16 + 4 unequal charges on the sphere S² with the long-range repulsion −r

20 classical particles lie on the unit sphere in ℝ³: 16 of kind A with charge q = 1 and 4 of kind B with charge q = 3. A pair at chord distance r has the energy qq′ times −r. Enclose the lowest total energy E₀.

Bounds are rounded outwards (lower ones down, upper ones up). Unless stated otherwise, gaps come from the printed bounds, and shares of the gap are rounded so that they add up.

With t = x·y = 1 − r²/2, two unit charges have f(t) = −(2 − 2t)^(1/2). The zonal polynomials of S² are P₁ = t, P₂ = (3t² − 1)/2, P₃ = (5t³ − 3t)/2, P₄ = (35t⁴ − 30t² + 3)/8, … By the addition theorem, Σ_ij z_i z_j P_k(t_ij) ≥ 0 for any weights z.

First take z = q. Then any h = Σ c_k P_k ≤ f with c₁, c₂, … ≥ 0 gives E₀ ≥ [784c₀ − 52h(1)]/2, as Σq = 28 and Σq² = 52. That is the Delsarte–Yudin problem for M = 196/13 ≈ 15.077 equal particles. If their low multipoles vanished, a particle's partners would have Σ t^j = M⟨t^j⟩ − 1, with the uniform average ⟨t^j⟩, that is −1, 4.0256, −1, 2.0154, −1, 1.1538, … The best h of degree m touches f at the nodes t of their Gauss or Radau rule, with weights w, and proves 26 Σ w f. The table uses the unrounded t and w.
m | t (w) | f(t) | lower bound
1 | −0.071 (14.08) | −1.464 | −535.7
2 | −1 (3.46), 0.231 (10.62) | −2.000, −1.240 | −522.12
3 | −0.621 (6.78), 0.440 (7.29) | −1.800, −1.058 | −518.20
4 | −1 (1.44), −0.385 (6.78), 0.520 (5.86) | −2.000, −1.664, −0.9797 | −517.393
5 | −0.834 (3.13), −0.214 (5.8), 0.554 (5.15) | −1.915, −1.558, −0.9443 | −517.206

A single h touches f at the same t for all pairs, whatever their charges. Instead give pairs of the kinds a and b their own h_ab = c_ab + Σ G_k[a, b] P_k ≤ f. If the matrices G_k are positive semidefinite, each multipole term T_k = ½ Σ_ij q_i q_j G_k[a_i, a_j] P_k(t_ij) is nonnegative, and E is a constant plus Σ_pairs qq′(f − h_ab) + Σ T_k. A certificate of degree 4, checked in interval arithmetic, is
h_AA = −1.34186 + 0.7828 P₁ + 0.1643 P₂ + 0.0595 P₃ + 0.0198 P₄
h_AB = −1.34503 + 0.7692 P₁ + 0.1476 P₂ + 0.0427 P₃ + 0.0093 P₄
h_BB = −1.35021 + 0.7559 P₁ + 0.1326 P₂ + 0.0309 P₃ + 0.0044 P₄
The G_k pass an exact positivity test, with determinants 5.0×10⁻⁵, 4.2×10⁻⁷, 1.5×10⁻⁵, 6.3×10⁻⁷. The constant is qq′c_ab for each pair, less ½q² Σ_k G_k[a, a] for each particle:
E₀ ≥ 120 × (−1.34186) + 192 × (−1.34503) + 54 × (−1.35021) − 8 × 1.0264 − 18 × 0.9238 = −517.0199.

Semidefinite programs give the best certificates. The middle columns are the dual optimum's nearest shell with at least 0.05 partners, as t (partners), and are uncertified.
degree | A around A | A around B | B around B | lower bound | seconds
1 | −0.001 (15) | −0.085 (16) | −0.176 (3) | −535.5 | 0.06
2 | 0.328 (11.95) | 0.206 (11.14) | 0.072 (2.68) | −521.89 | 0.1
4 | 0.665 (6.46) | 0.443 (6.33) | 0.25 (2.07) | −517.010 | 0.2
5 | 0.727 (5.22) | 0.455 (5.69) | 0.241 (2.37) | −516.715 | 0.2
7 | 0.757 (4.58) | 0.512 (3.43) | 0.284 (2.79) | −516.5549 | 0.3
12 | 0.764 (4.42) | 0.505 (3.26) | 0.297 (2.79) | −516.5429 | 0.6
20 | 0.765 (4.4) | 0.506 (3.24) | 0.297 (2.79) | −516.5423 | 1.2

The best of 800 numerical descents (point group C2) has its nearest pairs in these ranges (up to four in a row).
pairs | t (partners) | energy of all such pairs
A around A | 0.82 to 0.66 (4.38), 0.47 to 0.06 (4.88), −0.04 (0.25), −0.12 to −0.37 (2.88) | −149.74417
A around B | 0.55 to 0.48 (3.5), 0.09 (0.5), −0.01 to −0.08 (2.5), −0.17 to −0.24 (1.5) | −296.66690
B around B | 0.31 to 0.26 (2.5), −0.71 (0.5) | −70.10161
So −516.5423 ≤ E₀ ≤ −516.5126. Relative to the correlation energy (the 28.51 saved over random positions), the gap is 2.4% with a single h of degree 5, and with matrices 67% at degree 1, 19% at 2, 1.7% at 4, 0.71% at 5, 0.15% at 7, 0.11% at 12 and 0.10% at 20.

From unrounded values, the last gap comes from f − h on AA pairs (22%), T₈ (20%), T₂ (13%), T₃ (11%) and other terms, each no larger (34% in all). In the degree-20 certificate, the top eigenvectors of G₁, G₂, …, times the charges, weight a B 2.93, 2.59, 1.95, 1.06, 0.08 times as much as an A, against the charge ratio 3.